The monomer–dimer gas on the hyperkagome lattice with two types of bond

The infinite hyperkagome lattice has sites A to F in each cell (r₁,r₂,r₃). With a bare letter meaning cell 0, the bonds of type 1 are the translates of A–B(1,0,0), A–D, B–C, B–E, B–F(−1,0,−1), C–D, D–E(0,−1,0) and D–F; those of type 2 are the translates of A–C, A–F(0,0,−1), C–E and E–F(0,1,0). Dimers cover bonds, no two sharing a site, with activity 2z on type 1 and z on type 2, where z = 1. Bound the pressure p = lim (ln Z)/N per site.

Bounds are rounded outwards (lower ones down, upper ones up). Gaps and percentages come from the printed numbers.

By Heilmann–Lieb the matching polynomial's roots are real, with squares x ≤ 4×6 = 24, as a path continues along bonds of total weight at most 6. So p is the mean of g(x) = ½ ln(1 + x), whose derivatives alternate in sign. By Godsil, ⟨xᵏ⟩ counts closed walks of length 2k on the tree of self-avoiding paths, each outward step weighted by its activity over z.

From A, C, E or F, the paths of 1, 2, … steps weigh 6, 34, 138, 658, 2906, and the closed walks of 2, 4, … steps 6, 6² + 2×2×6 + 2×5 = 70, 6³ + 2×6×34 + 2×2×6² + 2×5² + 138 = 956, then 14022 and 214516.
From B or D, the paths of 1, 2, … steps weigh 8, 32, 160, 688, 3184, and the closed walks of 2, 4, … steps 8, 8² + 4×2×4 = 96, 8³ + 2×8×32 + 4×2×4² + 160 = 1312, then 19200 and 293088.
With four rings of 3 bonds per cell, of total weight 16, the mean first departs from that on the tree of all non-reversing paths at k = 3: 3272/3 − 6×16/6 = 3224/3.

For k = 0, 1, …, the moments mₖ = ⟨xᵏ⟩ begin 1, 20/3, 236/3, 3224/3, 15748, 722120/3, 11355704/3, 182284976/3. The means of (24 − x)xᵏ begin 52/3, 244/3, 2440/3, 10044, 411736/3, 5975176/3.

A Gauss, Radau or Lobatto rule replaces the spectrum by a few weighted nodes with the same moments up to order K, fixing none, one or both ends of x's range as nodes. The others are the roots of a polynomial that is orthogonal under the weight which vanishes at those ends. The rule integrates a Hermite interpolant of g, whose remainder has one sign, so rules with a node at 0 give lower bounds and the others upper bounds.
K = 1: Lobatto gives (13/18) g(0) + (5/18) g(24), so p ≥ 0.447.
   Gauss gives g(20/3), so p ≤ 1.019.
K = 2: Radau gives (77/177) g(0) + (100/177) g(59/5), so p ≥ 0.720.
   Radau gives (676/753) g(61/13) + (77/753) g(24) ≈ 0.781 + 0.165, so p ≤ 0.946.
K = 3: Lobatto gives (23/60) g(0) + (61/105) g(10) + (1/28) g(24) ≈ 0 + 0.697 + 0.057, so p ≥ 0.754.
   Gauss, from the roots of 77x² − 1238x + 2196, gives 0.61419 g(2.0302) + 0.3858 g(14.05) ≈ 0.3405 + 0.5230, so p ≤ 0.864.
K = 4: Radau, from the roots of 549x² − 11501x + 47213, gives 0.29076 g(0) + 0.43288 g(5.604) + 0.27636 g(15.345) ≈ 0 + 0.4086 + 0.3861, so p ≥ 0.794.
   Radau, from the roots of 4209x² − 60719x + 87413, gives 0.5619 g(1.622) + 0.4251 g(12.80) + 0.01302 g(24) ≈ 0.271 + 0.558 + 0.021, so p ≤ 0.850.
K = 5: Lobatto, from the roots of 87413x² − 1683844x + 6043651, gives 0.2682 g(0) + 0.4097 g(4.771) + 0.3175 g(14.49) + 0.004611 g(24) ≈ 0 + 0.359 + 0.435 + 0.007, so p ≥ 0.801.
   Gauss, from the roots of 41183x³ − 1048768x² + 6532565x − 5305348, gives 0.44771 g(0.9523) + 0.34455 g(8.390) + 0.20774 g(16.12) ≈ 0.150 + 0.386 + 0.295, so p ≤ 0.831.

Gaps are relative to the last row's midpoint, p ≈ 0.818, and some odd K are skipped.
K | p ≥ | p ≤ | gap/p
6 | 0.811 | 0.828 | 2.1%
7 | 0.8133 | 0.8221 | 1.1%
8 | 0.8162 | 0.8212 | 0.61%
10 | 0.8176 | 0.8193 | 0.21%
12 | 0.81813 | 0.81868 | 0.067%
13 | 0.81819 | 0.81851 | 0.039%
These rules and 13 exact moments took 0.5 s. The Mayer series begins 10/3 − 59/3 + 1612/9 − 3937/2 ≈ −1806, with growing terms. Over a range of z, K = 8 gives:
z | p ≥ | p ≤
1/4 | 0.409581 | 0.409673
1/2 | 0.59579 | 0.59669
1 | 0.8162 | 0.8212
2 | 1.062 | 1.080
4 | 1.326 | 1.367
10 | 1.689 | 1.781

The covered share of the sites is ρ = ⟨zx/(1 + zx)⟩. Its derivatives in x alternate too, and the rules without the top node are Padé approximants. These are the first few.
ρ ≤ 20z/(3 + 20z) ≤ 0.8696
ρ ≥ 100z/(15 + 177z) ≥ 0.5208
ρ ≤ (1540z + 6588z²)/(231 + 3714z + 6588z²) ≤ 0.7717
ρ ≥ (10980z + 100456z²)/(1647 + 34503z + 141639z²) ≥ 0.6267
ρ ≤ (823660z + 11256172z² + 15916044z³)/(123549 + 3146304z + 19597695z² + 15916044z³) ≤ 0.7219
K = 13 gives 0.6857 ≤ ρ ≤ 0.6878. The Bethe approximation, which ignores rings, gives p ≈ 0.8247, and that lies 0.76% of p above the upper bound.